Ground-state bootstrap of two planar rotors with antiferromagnetic coupling

The angles φⱼ have period 2π, and nⱼ = −i ∂/∂φⱼ has no cut-off. H = n₁² + n₂² + V, with
  V = cos φ₁ + cos φ₂ + 4 cos(φ₁ − φ₂).
Bound the ground energy E₀ on both sides.

Bounds, including derived ones, are rounded outwards (lower ones down, upper ones up). Gaps and growth factors come from the printed numbers.

The ground state is invariant under (φ₁, φ₂) → (−φ₁, −φ₂) and (φ₁, φ₂) → (φ₂, φ₁). For an angle θ, write i[H, θ] = 2κm with [θ, m] = i, and V′ = i[m, V]. The stationarity of m sin tθ is the recursion 2κt⟨m cos tθ m⟩ = ⟨V′ sin tθ⟩ − ½κt³⟨cos tθ⟩. For instance, at t = 1:
  θ = φ₁: κ = 1, m = n₁, V′ = −sin φ₁ − 4 sin(φ₁ − φ₂)
    ⟨m cos θ m⟩ = −0.25 − 0.25⟨cos φ₁⟩ − ⟨cos φ₂⟩ + 0.25⟨cos 2φ₁⟩ + ⟨cos(2φ₁ − φ₂)⟩
  θ = φ₁ − φ₂: κ = 2, m = 0.5n₁ − 0.5n₂, V′ = −0.5 sin φ₁ + 0.5 sin φ₂ − 4 sin(φ₁ − φ₂)
    ⟨m cos θ m⟩ = (−8 − ⟨cos φ₁⟩ − ⟨cos φ₂⟩ − 4⟨cos(φ₁ − φ₂)⟩ + ⟨cos(2φ₁ − φ₂)⟩ + ⟨cos(φ₁ − 2φ₂)⟩ + 8⟨cos(2φ₁ − 2φ₂)⟩)/16

For a real periodic F, H is the local energy ε = (H exp F)/exp F plus a positive form in the operators ∂ⱼ − ∂ⱼF. Take
  F = −0.25 cos φ₁ − 0.25 cos φ₂ − 0.87 cos(φ₁ − φ₂)
  ∂₁F = 0.25 sin φ₁ + 0.87 sin(φ₁ − φ₂)
  ∂₂F = 0.25 sin φ₂ − 0.87 sin(φ₁ − φ₂)
  ε = −0.8194 + 0.5325 cos φ₁ + 0.5325 cos φ₂ + 0.03125 cos 2φ₁ + 2.26 cos(φ₁ − φ₂) + 0.03125 cos 2φ₂ + 0.2175 cos(2φ₁ − φ₂) + 0.2175 cos(φ₁ − 2φ₂) + 0.7569 cos(2φ₁ − 2φ₂)
A sum of squares proves ε ≥ −2.49, so E₀ ≥ −2.49. With more harmonics,
  F = −0.28 cos φ₁ − 0.28 cos φ₂ − 1.13 cos(φ₁ − φ₂) − 0.01 cos(2φ₁ − φ₂) − 0.01 cos(φ₁ − 2φ₂) − 0.06 cos(2φ₁ − 2φ₂)
  ε = −1.3702 + 0.3661 cos φ₁ + 0.3661 cos φ₂ + 0.0364 cos 2φ₁ − 0.0004 cos(φ₁ + φ₂) + 1.4576 cos(φ₁ − φ₂) + 0.0364 cos 2φ₂ + 0.2328 cos(2φ₁ − φ₂) + 0.2328 cos(φ₁ − 2φ₂) + 0.0056 cos(3φ₁ − φ₂) + 0.8025 cos(2φ₁ − 2φ₂) + 0.0056 cos(φ₁ − 3φ₂) + 0.0675 cos(3φ₁ − 2φ₂) + 0.0675 cos(2φ₁ − 3φ₂) + 0.00025 cos(4φ₁ − 2φ₂) + 0.2716 cos(3φ₁ − 3φ₂) + 0.00025 cos(2φ₁ − 4φ₂) + 0.0036 cos(4φ₁ − 3φ₂) + 0.0036 cos(3φ₁ − 4φ₂) + 0.0144 cos(4φ₁ − 4φ₂)
Now ε ≥ −2.35, so E₀ ≥ −2.35.

At level L, an operator O combines products of up to L of V's exponentials, and of up to L − 1 with one nⱼ. Every state has ⟨O†O⟩ ≥ 0, and the ground state is stationary and has ⟨O†[H, O]⟩ ≥ 0 too. The least and greatest ⟨H⟩ that they allow bound E₀, by exactly checked semidefinite duals. The gap is from the lower bound to the best trial energy, relative to the zero-point energy, E₀ − min V ≈ 1.92.

L | operators | lower, from ⟨O†O⟩ alone | lower | upper | gap | seconds
1 | 9 | −2.48 | −2.41 | none | 0.10 | 0.05
2 | 33 | −2.232 | −2.2116 | −1.65 | 0.0015 | 0.1
3 | 75 | −2.2135 | −2.2087357 | −1.98 | 5.1×10⁻⁶ | 0.7

Trial states give E₀ ≤ −1.56 (a product state) and E₀ ≤ −2.2087260 (all |nⱼ| ≤ 15). The bootstrap's upper bound can't pass about −2.08, the ground energy with n shifted by (0, 0.5), whose commutators are the same. With constraints left out at level 2:

restriction | lower | distance from the best trial energy grows by
no exponential multiplies an nⱼ | −2.258 | ×17
only multiples of one term's angle | −2.2134 | ×1.6
⟨O†[H, O]⟩ ≥ 0 only at level 1, stationarity kept | −2.231 | ×7.8
no new operator uses φ₁ or φ₂ | −2.247 | ×13
no new operator uses φ₁ − φ₂ | −2.266 | ×20

The constraints bound other means too. The last two columns are uncertified.

mean of | certified at level 2, with ⟨H⟩ ≤ the trial energy | an optimum of ⟨O†O⟩ ≥ 0 at level 1 | product state
cos(φ₁ − φ₂) | [−0.736, −0.719] | −0.72 | −0.61
cos φ₁ | [−0.0736, −0.0645] | −0.12 | −0.13
n₁² | [0.408, 0.432] | 0.33 | 0.56
n₁n₂ | [−0.423, −0.397] | −0.31 | 0 within 10⁻⁴

O = −sin φ₁ + sin φ₂ + 0.1 sin(φ₁ − φ₂) has zero mean, ⟨O[H, O]⟩ ≤ 0.997 and ⟨O²⟩ ≥ 1.8, so E₁ − E₀ ≤ 0.554 (diagonalization gives 0.473). The harmonic approximation min V + ½Σω, with min V ≈ −4.125 and ω ≈ 0.50, 3.97, gives −1.89, which is provably too high.